Is there a bond in the 12oδ state of BH⁵⁺?

An electron in ℝ³ has H = −½Δ − 5/r_A − 1/r_B in atomic units, with A and B fixed R apart. In ξ = (r_A+r_B)/R and η = (r_B−r_A)/R, the level that becomes 12o in the united atom, 12oδ, has axial angular momentum m = 2, no node in ξ and 9 nodes in η. With its energy E(R), does W = E + 5/R have a well, or dip under its limit at infinite R?

Bounds are rounded outwards (lower ones down, upper ones up), with the well's depth rounded down and distances after "good to" up. The percentage comes from the printed numbers.

The levels 3dδ, 4fδ, … differ only in η nodes and never cross. At large R the first 9 go to A's n = 3 to 11, so 12oδ ends at −25/288 on A, with n = 12 and parabolic numbers n₁ = 0, n₂ = 9. There W ≈ −0.08681 + 4/R − 162/(5R²) − 987.8/R³ (uncertified), which repels at long range through the charges 1 and 4 of the fragments.

With E = −2p²/R², 2r_Ar_B(H−E) is the sum of X = −∂(ξ²−1)∂ + 4/(ξ²−1) + p²(ξ²−1) − 6Rξ on ξ > 1 and Y = −∂(1−η²)∂ + 4/(1−η²) + p²(1−η²) − 4Rη on |η| < 1. X's lowest eigenvalue α and Y's tenth β grow with p and cancel at the level, so 12oδ lies above a trial energy exactly when α + β > 0 there. On Laguerre and Legendre series, X and Y are diagonal plus a sum of squares. Dropping the squares beyond a cut gives exact floors under α and β, and zeroing the coefficients beyond it gives ceilings.
An uncertified scan of the curve suggests three distances, and their energies the trial value W = −0.0556, where p² = 2.5R + 0.0278R²:
R = 60, p² ≈ 250.08: α ≥ −302 and β ≥ 312, so α + β ≥ 10.
R = 80, p² ≈ 377.92: α ≤ −402.62 and β ≤ 402.57, so α + β ≤ −0.05.
R = 100, p² ≈ 528.00: α ≥ −503.25 and β ≥ 503.34, so α + β ≥ 0.09.
So W is under −0.0556 at 80 but above it at 60 and 100, and has a minimum between. Shorter cuts at N Laguerre and L Legendre terms show how many that takes:
N | L | W(60) ≥ | W(80) ≤ | W(100) ≥ | well? | time
2 | 19 | −0.075472 | −0.044430 | −0.331500 | undecided | 8 ms
2 | 21 | −0.068054 | −0.049886 | −0.204063 | undecided | 9 ms
2 | 24 | −0.061480 | −0.055352 | −0.117409 | undecided | 10 ms
3 | 27 | −0.050031 | −0.055626 | −0.071056 | undecided | 10 ms
3 | 30 | −0.050026 | −0.055626 | −0.055752 | undecided | 10 ms
4 | 30 | −0.049564 | −0.055638 | −0.055552 | yes | 10 ms

Closer triples narrow it. W(74) is at least 0.00016 under W(72) and 2.1×10⁻⁵ under W(76). W(73.6) is at least 9.3×10⁻⁷ under W(73.4) and 1.3×10⁻⁷ under W(73.8). W(73.66) is at least 8.0×10⁻⁹ under W(73.64) and 1.2×10⁻⁹ under W(73.68). So a minimum lies within 0.02 of 73.66, where W ≤ −0.0557055.

Here are more enclosures along 12oδ. The kinetic energy T, and W's slope, which the virial theorem gives as −(W+T)/R from unrounded values, are uncertified.
R | E | W + 25/288 | T | slope
44 | [−0.1449, −0.1448] | [0.0555, 0.0557] | 0.128 | −0.0022
59 | [−0.13373, −0.13372] | [0.03782, 0.03784] | 0.0839 | −0.00059
74 | [−0.123273, −0.123272] | [0.031100, 0.031102] | 0.0553 | 5.6×10⁻⁶
92 | [−0.109917, −0.109916] | [0.031236, 0.031238] | 0.0553 | 3.3×10⁻⁶
116 | [−0.098718, −0.098717] | [0.031191, 0.031193] | 0.0822 | −0.00023
180 | [−0.0936, −0.0935] | [0.0209, 0.0211] | 0.0853 | −0.00011

To cover the gaps between these points, note that the product RE falls as R grows, with slope −T. So a floor under E at R keeps W ≥ −0.05578 inwards as far as (RE + 5)/(−0.05578):
E(116) ≥ −0.09872 gives RW ≥ −6.45152, good to 115.67.
E(115.67) ≥ −0.09877 gives RW ≥ −6.4247259, good to 115.18.
E(115.18) ≥ −0.09895 gives RW ≥ −6.397061, good to 114.69.
E(114.69) ≥ −0.09914 gives RW ≥ −6.3703666, good to 114.21.
E(114.21) ≥ −0.09932 gives RW ≥ −6.3433372, good to 113.73.
E(113.73) ≥ −0.09951 gives RW ≥ −6.3172723, good to 113.26.
E(113.26) ≥ −0.09969 gives RW ≥ −6.2908894, good to 112.79.
E(112.79) ≥ −0.09987 gives RW ≥ −6.2643373, good to 112.31.
E(112.31) ≥ −0.10006 gives RW ≥ −6.2377386, good to 111.83.
E(111.83) ≥ −0.10025 gives RW ≥ −6.2109575, good to 111.35.
In all, 175 steps reach 0, the shortest 0.096 long at R = 73.7. W ≥ −0.05572 takes 343 steps (4.0 s). W ≥ −0.055708 takes 653 steps (7.9 s).

So the least W for R ≤ 116 is in [−0.055708, −0.0557055], a gap of 2.7% of the depth 9.19×10⁻⁵ that comes next. Leaving the well outwards costs at least 9.19×10⁻⁵ hartree, as W(116) ≥ −0.0556136. Its bottom is at least 0.031 above −25/288, so this well is only metastable.